The ground-state spin of Cu₆Fe₆ as a Möbius ladder with 6 rungs

Sites 1, 3, 5, 7, 9, 11 are Cu²⁺ (s = 1/2); sites 2, 4, 6, 8, 10, 12 are Fe³⁺ (s = 5/2). H = Σ J Sᵢ·Sⱼ over 18 bonds (model values, cm⁻¹):
J = 50 on 2–8, 4–10, 6–12
J = 20 on 1–2, 1–12, 2–3, 3–4, 4–5, 5–6, 6–7, 7–8, 8–9, 9–10, 10–11, 11–12
J = −20 on 1–7, 3–9, 5–11
Without diagonalizing, which total spin from 0 to 18 has the least energy E(S)? M is the total Sᶻ.

Bounds are rounded outwards (lower ones down, upper ones up) unless marked “about”. Differences and the percentage come from the printed bounds.

Lieb–Mattis fails on the loop 1–2–8–7–1, with its 3 antiferromagnetic bonds. A best collinear state turns 2, 4, 6, 9, 11 down and frustrates 1–12, 3–9, 5–11, 7–8, for an energy −1252.5 + 2×60 = −1132.5 and |M| = 1.

S(A) sums the spins on the sites A, and a ⊗ b → c gives the sizes of two spins and of their sum. In a coupled state Sᵢ acts as gᵢS(A) (projection theorem), with g = 1 at first. Joining A to B adds the energy K times the product S(A)·S(B), where K = Σ J gᵢgⱼ over the bonds between them:
  Align S(1,3,8) to 7/2: g = 1/7 for s = 1/2 and 5/7 for s = 5/2.
  Align S(4,9,11) to 7/2: g = 1/7 for s = 1/2 and 5/7 for s = 5/2.
  Align S(5,7,12) to 7/2: g = 1/7 for s = 1/2 and 5/7 for s = 5/2.
  S(5,7,12) with S₆, 7/2 ⊗ 5/2 → 1: product (2 − 15.75 − 8.75)/2 = −11.25, K = 2×20×(1/7) + 50×(5/7) = 290/7, energy −6525/14; g scales by (15.75 − 11.25)/2 = 9/4 and −5/4.
  S(4,9,11) with S₁₀, 7/2 ⊗ 5/2 → 1: product (2 − 15.75 − 8.75)/2 = −11.25, K = 50×(5/7) + 2×20×(1/7) = 290/7, energy −6525/14; g scales by (15.75 − 11.25)/2 = 9/4 and −5/4.
  S(1,3,8) with S₂, 7/2 ⊗ 5/2 → 1: product (2 − 15.75 − 8.75)/2 = −11.25, K = 2×20×(1/7) + 50×(5/7) = 290/7, energy −6525/14; g scales by (15.75 − 11.25)/2 = 9/4 and −5/4.
  S(1,2,3,8) with S(4,9,10,11), 1 ⊗ 1 → 1: product (2 − 2 − 2)/2 = −1, K = 2×20×(9/28)×(45/28) − 20×(9/28)×(9/28) = 3645/196, energy −3645/196; g scales by 1/2 and 1/2.
  S(1,2,3,4,8,9,10,11) with S(5,6,7,12), 1 ⊗ 1 → 0: product (0 − 2 − 2)/2 = −2, K = −2×20×(9/56)×(9/28) + 2×20×(9/56)×(45/28) + 2×20×(9/28)×(45/56) = 3645/196, energy −3645/98.
So min E ≤ −3×6525/14 − 3645/196 − 3645/98 < −1454.0, with S = 0. A matrix-product state certifies E(0) ≤ −1512.2. Any sector with a lower bound above that is out.

Split H − 90M into solvable pieces and their symmetry images, whose minima add up to a lower bound. M′ is a piece's own M:
  −20 S₁·S₇ is least at 1/2 ⊗ 1/2 → 1: 20×(−0.25) = −5; likewise S₃·S₉ and S₅·S₁₁
  10 S₂·S₈ − 10M′ is least at 5/2 ⊗ 5/2 → 0: 10×(−8.75) − 10×0 = −87.5; likewise S₄·S₁₀ and S₆·S₁₂
  20 S₂·S(1,3,8) − 40M′ is least at 5/2 ⊗ 7/2 → 1: 20×(−11.25) − 40×1 = −265 [6 images]
Bonds in several pieces get their full J: 2×20 + 10 = 50 on 2–8 (and bonds equivalent by symmetry). The pieces' fields total 2×40 = 80 on 1, 3, 5, 7, 9, 11; 2×40 + 10 = 90 on 2, 4, 6, 8, 10, 12. The field missing on single spins costs at most 6×10×(1/2) = 30. The sum is −3×5 − 3×87.5 − 6×265 − 30 = −1897.5, so at M = S, E(S) ≥ −1897.5 + 90S. That reaches −1512.2 at S ≈ 4.28, and excludes S ≥ 5.

A moment bound minimizes ⟨H⟩ requiring only ⟨O†O⟩ ≥ 0 for spin polynomials O of a given degree (at degree 3, scalars and vectors on connected sites), and that S² acts as S(S+1) in the moments used. Optimality adds two facts about a sector's lowest state: ⟨[H, Sᵢ·Sⱼ×Sₖ]⟩ = 0, and ⟨[O, [H, O]]⟩ ≥ 0 for O = Σ c Sᵢ·Sⱼ. Certified bounds on E(S) (costs are for S = 0), with a dash where one wasn't run:
S | multiplets | degree 1 (9 moments, <0.1 s) ≥ | degree 2 (187, 0.2 s) ≥ | + optimality (187, 0.4 s) ≥ | + degree 3 (748, 2 s) ≥ | trial ≤
0 | 6340 | −1800.0 | −1523.4 | −1520.6 | −1513.8 | −1512.2
1 | 18,168 | −1789.1 | −1513.5 | −1510.5 | −1502.9 | −1495.5
2 | 27,640 | −1767.1 | −1490.1 | – | – | –
3 | 33,752 | −1733.3 | −1450.3 | – | – | –
4 | 36,120 | −1687.0 | −1390.3 | – | – | –
The spins not listed are already excluded.

Degree 1 removes none; degree 2 removes S = 2, 3 and 4; optimality removes S = 1. E(0) is enclosed to 1.6 cm⁻¹ (0.11% of 1512.2). So the ground state has S = 0, and not the collinear 1. The lowest level of another spin lies between −1502.9 + 1512.2 = 9.3 and −1495.5 + 1513.8 = 18.3 cm⁻¹ higher. In H − hM, no higher spin crosses before h = 9.3 cm⁻¹, about 10 T at g = 2 (0.9337 cm⁻¹ per tesla).

Uncertified, symmetrized ⟨Sᵢ·Sⱼ⟩ at S = 0 in the last relaxation (trial state in brackets), for one bond of each symmetry class: −1.21 (−1.21) on 1–2, −0.27 (−0.28) on 1–7, −8.26 (−8.26) on 2–8.